Temple's bound by hand for the lowest S level of charges −3, −1, +9 with masses 8, 1, 20

Particles 1, 2 and 3 have charges −3, −1, +9 and masses 8, 1, 20, and move in continuous space. With ħ = 1,
H = p₁²/16 + p₂²/2 + p₃²/40 − 27/r₁ − 9/r₂ + 3/r₁₂,
where r₁ and r₂ are measured from particle 3 and p₃ = −p₁ − p₂.
The S sector has L = 0 and even parity. Its continuum starts at E∞ = −2082.85714285…, the 1s energy of the pair (1, 3), whose reduced mass is 40/7. Enclose its lowest level E₁ with a single exponential, relative to the binding energy B = E∞ − E₁.

Bounds are rounded outwards (lower ones down, upper ones up). Gaps and the final percentages come from the printed numbers.

Removing the recoil. Particle 3's kinetic energy and a share of particle 1's attraction form a hydrogenic problem, so p₃²/40 − 7.71/r₁ ≥ −20 × 7.71²/2. That leaves an atom with a fixed centre:
H ≥ H′ = p₁²/16 + p₂²/2 − 19.29/r₁ − 9/r₂ + 3/r₁₂ − 594.441

The next level. Removing the positive term 3/r₁₂ lowers the first levels to −2123.357… (1s1s), −2092.982… (1s2s) and −2087.357… (1s3s). On 1s1s and 1s2s, r₁₂ has the matrix D ≈ [0.16704, −0.061999; −0.061999, 0.66676], and by Cauchy–Schwarz 1/r₁₂ is at least the operator that is D⁻¹ on them and 0 elsewhere (Bazley's projection). Adding 3D⁻¹ to their energies gives [−2104.755, 1.730; 1.730, −2088.322], with eigenvalues −2104.94 and −2088.14. 1s3s and the higher states stay put, so, rounding down, E₂ ≥ −2088.2. With no level in between, (H − E₁)(H + 2088.2) ≥ 0, which is Temple's E₁ ≥ ⟨H⟩ − σ²/(−2088.2 − ⟨H⟩) for a state with ⟨H⟩ < −2088.2 and variance σ².

An uncorrelated function. Take φ = exp(−154.5r₁ − 2.5r₂), with θᵢ the angle at particle i:
Hφ/φ ≈ −2091.9281 + 0.0375/r₁ − 6.375/r₂ + 3/r₁₂ − 19.3125 cos θ₃.
Here ⟨1/r₁⟩ = 154.5, ⟨1/r₂⟩ = 2.5, ⟨1/r₁₂⟩ ≈ 2.4987 and ⟨cos θ₃⟩ = 0, so ⟨H⟩ ≈ −2091.9281 + 5.7938 − 15.9375 + 7.4961 = −2094.5757, which rounds up to −2094.575. Also ⟨1/r₁₂²⟩ ≈ 12.456, ⟨1/r₁²⟩ = 47740.5, ⟨1/(r₁r₁₂)⟩ ≈ 386.15, ⟨1/r₂²⟩ = 12.5, ⟨1/(r₂r₁₂)⟩ ≈ 12.203, ⟨cos² θ₃⟩ = 1/3 and ⟨cos θ₃/r₁₂⟩ ≈ 0.038551. The covariances of 1/r₁, 1/r₂, 1/r₁₂ and cos θ₃ are
[23870, 0, 0.1009, 0; 0, 6.250, 5.956, 0; 0.1009, 5.956, 6.212, 0.03855; 0, 0, 0.03855, 0.3333].
Weighted by the coefficients in Hφ/φ, the diagonal gives 33.6 + 254.0 + 55.9 + 124.3 and the cross terms −232.3, so σ² ≈ 235.5. Subtracting 235.5/6.375 gives −2131.52 ≤ E₁ ≤ −2094.575.

A correlated function. Take φ = exp(−154.5r₁ − 2r₂ − 0.75r₁₂):
Hφ/φ ≈ −2091.0633 + 0.0375/r₁ − 6.9/r₂ + 3.84375/r₁₂ − 14.4844 cos θ₁ − 1.5 cos θ₂ − 15.45 cos θ₃.
Here ⟨1/r₁⟩ ≈ 154.510, ⟨1/r₂⟩ ≈ 2.74955, ⟨1/r₁₂⟩ ≈ 2.74879, ⟨cos θ₁⟩ ≈ 0.0129371, ⟨cos θ₂⟩ ≈ 0.999394 and ⟨cos θ₃⟩ ≈ 0.00485143, so ⟨H⟩ ≈ −2091.0633 + 5.7941 − 18.9719 + 10.5657 − 0.1874 − 1.4991 − 0.0750 = −2095.4369, which rounds up to −2095.436. The covariances of 1/r₁, 1/r₂, 1/r₁₂, cos θ₁, cos θ₂ and cos θ₃ are
[23870, 0.03482, 0.09285, −0.6660, 0.04643, −0.2498; 0.03482, 7.548, 7.173, 0.04643, −0.008151, −3.957e-5; 0.09285, 7.173, 7.523, −1.051e-4, −0.008121, 0.04643; −0.6660, 0.04643, −1.051e-4, 0.3333, −5.256e-5, −0.3330; 0.04643, −0.008151, −0.008121, −5.256e-5, 3.944e-5, −5.275e-5; −0.2498, −3.957e-5, 0.04643, −0.3330, −5.275e-5, 0.3333].
Weighted by the coefficients in Hφ/φ, the diagonal gives 33.6 + 359.4 + 111.1 + 69.9 + 0.00009 + 79.6 and the cross terms −524.8, so σ² ≈ 128.8. Subtracting 128.8/7.236 gives −2113.24 ≤ E₁ ≤ −2095.436.

For scale, a separate calculation with 111 Hylleraas terms gives −2100.2614 ≤ E₁ ≤ −2100.2594, whose upper end gives B ≈ 17.4. These are several choices of exp(−αr₁ − βr₂ + γr₁₂), some tuned on a coarse grid:
choice | α, β, γ | E₁ ≤ | σ² | E₁ ≥ | gap/B
hydrogenic | 154.2857…, 60/7, 0 | −2095.85 | 1930 | −2349 | 15
tuned for ⟨H⟩ at γ = 0 | 154.5, 5.5, 0 | −2100.01 | 644.5 | −2154.6 | 3.1
tuned for Temple at γ = 0 | 154.5, 2.5, 0 | −2094.575 | 235.5 | −2131.52 | 2.1
tuned for ⟨H⟩ | 154.5, 5, −0.9 | −2100.20 | 253.6 | −2121.34 | 1.2
tuned for Temple | 154.5, 2, −0.75 | −2095.436 | 128.8 | −2113.24 | 1.0
exact cusps | 154.2857…, 60/7, 8/3 | −2098.64 | 4590 | −2539 | 25

One more term, ψ = (1 + t f) exp(−154.5r₁ − 2r₂ − 0.75r₁₂), with t chosen for the lower bound:
f | t | E₁ ≤ | σ² | E₁ ≥ | gap/B
(r₁ − r₂)² | −0.12 | −2095.836 | 110.8 | −2110.35 | 0.83
r₁r₂ | 0.3 | −2095.43 | 103 | −2109.68 | 0.82
r₁ | 0.22 | −2095.44 | 94.2 | −2108.46 | 0.75
The table leaves out f = r₁₂, r₁₂², r₁r₂ cos θ₃, r₂, r₂² and (r₁₂ − r₂), each of which removes under 3% of the lower bound's error. For f = r₁, in Lehmann's form, E₁ ≥ −2088.2 + ‖(H + 2088.2)ψ‖²/⟨ψ|H + 2088.2|ψ⟩ ≈ −2088.2 − (181.14 − 314.31t + 728.82t²)/(7.2368 + 0.17971t − 0.086205t²), which at t = 0.22 is at least −2108.46.

Measured from −2100.2594, that function's upper bound is 28% of B higher and its lower bound 47% lower, against 130% without repulsion. Bazley's small matrix itself gives E₁ ≥ −2105.0, which is 27% lower, and so beats every Temple bound from these one- and two-term functions.